Three qubits on a chain with YY coupling, and one mode with tilted coupling

With Pauli matrices X, Y, Z and an untruncated oscillator a, in units of a's quantum,
H = 1.5(Z₁ + Z₂ + Z₃) − 0.5(Y₁Y₂ + Y₂Y₃) + a†a + (0.8(X₁ − X₃) + 0.4(Z₁ − Z₃))(a + a†).
Bound the ground energy E from below, by sums of squares and by constraints on the ground state's moments.

Bounds are rounded outwards (lower ones down, upper ones up). Gaps and percentages come from the printed numbers, unless stated otherwise.

H is real and commutes with the relabelling (3 → 1, 1 → 3, a → −a). A Ritz state with up to 20 quanta gives E ≤ −5.44063, which is S ≈ 0.857 below the uncoupled level at −4.5833. Dropping the square A†A with A = 0.8(X₁ − X₃) + 0.4(Z₁ − Z₃) + a leaves −1.6 + 1.5(Z₁ + Z₂ + Z₃) − 0.5(Y₁Y₂ + Y₂Y₃) + 1.28X₁X₃ + 0.64(X₁Z₃ + Z₁X₃) + 0.32Z₁Z₃, so E ≥ −6.4157, a gap of 1.1 S.

Any other squares A†A may be dropped too, if what remains acts on the qubits alone. Letting A combine a, a† and qubit operators of the same symmetry gives −5.5973, closing 84% of that gap. Further terms in A, the best pair first, with the runners-up in brackets:
Z₁Z₂Z₃a and Z₁Z₂Z₃a†: −5.5225, 92% closed (in their place, the pair with Z₁Z₃a would reach about −5.5229 and that with X₁X₃a −5.5273).
X₁X₃a and X₁X₃a†: −5.4845, 96% closed (in their place, the pair with Y₁Z₂Y₃a would reach about −5.4845 and that with Y₁Y₃a −5.4851).
Y₁Y₃a and Y₁Y₃a†: −5.4638, 98% closed (in their place, the pair with Y₁Z₂Y₃a would reach about −5.4642 and that with (X₁a + X₃a) −5.4783).
(X₁a + X₃a) and (X₁a† + X₃a†): −5.4593, 98% closed (in their place, the pair with (i(Y₁Z₂a + Z₂Y₃a)) would reach about −5.4593 and that with (i(Y₁Z₂Z₃a + Z₁Z₂Y₃a)) −5.4593).
(X₁Z₃a + Z₁X₃a) and (X₁Z₃a† + Z₁X₃a†): −5.4551, 99% closed (in their place, the pair with (i(Y₁a + Y₃a)) would reach about −5.4552 and that with (i(Y₁Z₂a + Z₂Y₃a)) −5.4553).

Pruned and rounded, such a certificate is H = R + Σ Qᵢⱼvᵢ†vⱼ, with Q positive semidefinite and given by its lower triangle:
v = (X₁ − X₃, i(Y₁ − Y₃), Z₁ − Z₃, X₁Z₃ − Z₁X₃, i(Y₁Z₂Z₃ − Z₁Z₂Y₃), a, a†, Z₁Z₂Z₃a, Z₁Z₂Z₃a†),
Q = [0.71; −0.411, 0.359; 0.321, −0.143, 0.162; 0.108, −0.201, −0.001, 0.18; 0.027, −0.088, −0.014, 0.089, 0.047; 0.62, −0.179, 0.345, −0.105, −0.079, 0.832; 0.181, −0.179, 0.055, 0.105, 0.047, 0.028, 0.11; 0.063, −0.035, 0.028, 0, −0.004, 0.035, 0.035, 0.029; −0.063, 0.035, −0.028, 0, 0.003, −0.035, −0.035, −0.028, 0.029].
Expanding reproduces H's terms with oscillators, for example:
X₁a: 0.62 + 0.181 − 0.004 + 0.003 = 0.8
Z₁a: 0.345 + 0.055 = 0.4
a†a: 0.832 + 0.11 + 0.029 + 0.029 = 1
iY₁a: 0.179 − 0.179 = 0
Z₁Z₂a: −0.028 + 0.028 = 0
X₁Z₃a: −0.105 + 0.105 = 0
X₁Z₂Z₃a: −0.035 + 0.035 = 0
iY₁Z₂Z₃a: −0.063 − 0.063 + 0.079 + 0.047 = 0
a²: 0.028 − 0.028 = 0
Z₁Z₂Z₃a²: −0.035 + 0.035 = 0
What remains is R = −3.055 + 0.284(X₁ + X₃) + 0.462(Z₁ + Z₃) + 1.5Z₂ − 0.5(Y₁Y₂ + Y₂Y₃) + 0.354(Z₁Z₂ + Z₂Z₃) + 0.71X₁X₃ + 0.642(X₁Z₃ + Z₁X₃) + 1.078Y₁Y₃ − 0.48Z₁Z₃ + 0.028(X₁Z₂Z₃ + Z₁Z₂X₃) + 0.108Y₁Z₂Y₃ + 0.178Z₁Z₂Z₃, whose lowest eigenvalue gives E ≥ −5.581. This short version closes 86% of the first gap.

Allowing every A that is linear in the oscillator is the same as minimizing ⟨H⟩ over moments of degree 2 with all ⟨A†A⟩ ≥ 0, and gives −5.4548. An eigenstate also has ⟨[H, O]⟩ = 0, which that optimum violates. Of the most violated cases, these four gain most, with shares from unrounded bounds:
[H, X₁Z₂Z₃a] = 0.4X₁Z₂ − 0.8Z₂Z₃ + 0.8iX₁Z₂Y₃ + 0.4iY₁Z₂Z₃ − X₁Z₂Z₃a + 3iY₁Z₂Z₃a + 1.6i(X₁Z₂Y₃a² + X₁Z₂Y₃a†a) + 0.8i(Y₁Z₂Z₃a² + Y₁Z₂Z₃a†a) has the mean 0.31. Imposed alone, it closes 29% of what is left.
[H, X₁Z₃a] = 0.4X₁ − 0.8Z₃ + 0.8iX₁Y₃ + 0.4iY₁Z₃ − X₁Z₃a + 3iY₁Z₃a − i(X₁Y₂X₃a − Z₁Y₂Z₃a) + 1.6i(X₁Y₃a² + X₁Y₃a†a) + 0.8i(Y₁Z₃a² + Y₁Z₃a†a) has the mean −0.31. Imposed alone, it closes 29% of what is left.
[H, Z₁Z₂a] = −0.4Z₂ − 0.8iY₁Z₂ + 0.8Z₁Z₂X₃ + 0.4Z₁Z₂Z₃ − Z₁Z₂a − iZ₁X₂Y₃a − 1.6i(Y₁Z₂a² + Y₁Z₂a†a) has the mean 0.098. Imposed alone, it closes 13% of what is left.
[H, Z₁a] = −0.4 − 0.8iY₁ + 0.8Z₁X₃ + 0.4Z₁Z₃ − Z₁a − iX₁Y₂a − 1.6i(Y₁a² + Y₁a†a) has the mean −0.097. Imposed alone, it closes 13% of what is left.
A ground state has ⟨O†[H, O]⟩ ≥ 0 as well, since O cannot lower its energy. One case limits the fourth moment:
O = a²: ⟨1.6(X₁a†²a − X₃a†²a) + 0.8(Z₁a†²a − Z₃a†²a) + 2a†²a²⟩ ≤ 0.

In the table O runs over the products whose commutator fits the degree, and ⟨Oᵢ†[H, Oⱼ]⟩ is a positive matrix. A row keeps the bound from a subset of its constraints if that came out higher.
constraints | moments | lower bound | gap/S | time
degree 2: squares | 111 | −5.4548 | 0.017 | 20 ms
and [H, O] | 111 | −5.4436 | 0.0035 | 30 ms
and O†[H, O] | 111 | −5.44116 | 6.2e-4 | 0.2 s
degree 4: squares alone | 263 | −5.4548 | 0.017 | 0.2 s
and O†[H, O] for O = a² | 263 | −5.4486 | 0.0093 | 0.1 s
and [H, O] | 263 | −5.44099 | 4.2e-4 | 0.2 s
and O†[H, O] | 263 | −5.44099* | 4.2e-4 | 7 s
*Proved, but the solver was too inaccurate to tell whether these constraints give more.
Squares of degree 4 alone gain nothing, as their quartic terms cannot cancel. The solver's residuals are bounded with the ground state's ‖aᵏψ‖ ≤ 2.4ᵏ, which follows from taking those powers for O.

With ⟨H⟩ held below the Ritz bound, the sixth row encloses these moments of the equal mixture of ground states:
moment | first row's optimum (uncertified) | proved
⟨Z₁⟩ | −0.493 | [−0.518, −0.508]
⟨Z₂⟩ | −0.985 | [−0.9852, −0.9846]
⟨Y₁Y₂⟩ | 0.122 | [0.119, 0.121]
⟨X₁a⟩ | −1.189 | [−1.14, −1.11]
⟨Z₁a⟩ | −0.434 | [−0.427, −0.416]
⟨a²⟩ | 2.251 | [2.11, 2.16]
⟨a†a⟩ | 2.127 | [1.94, 2.00]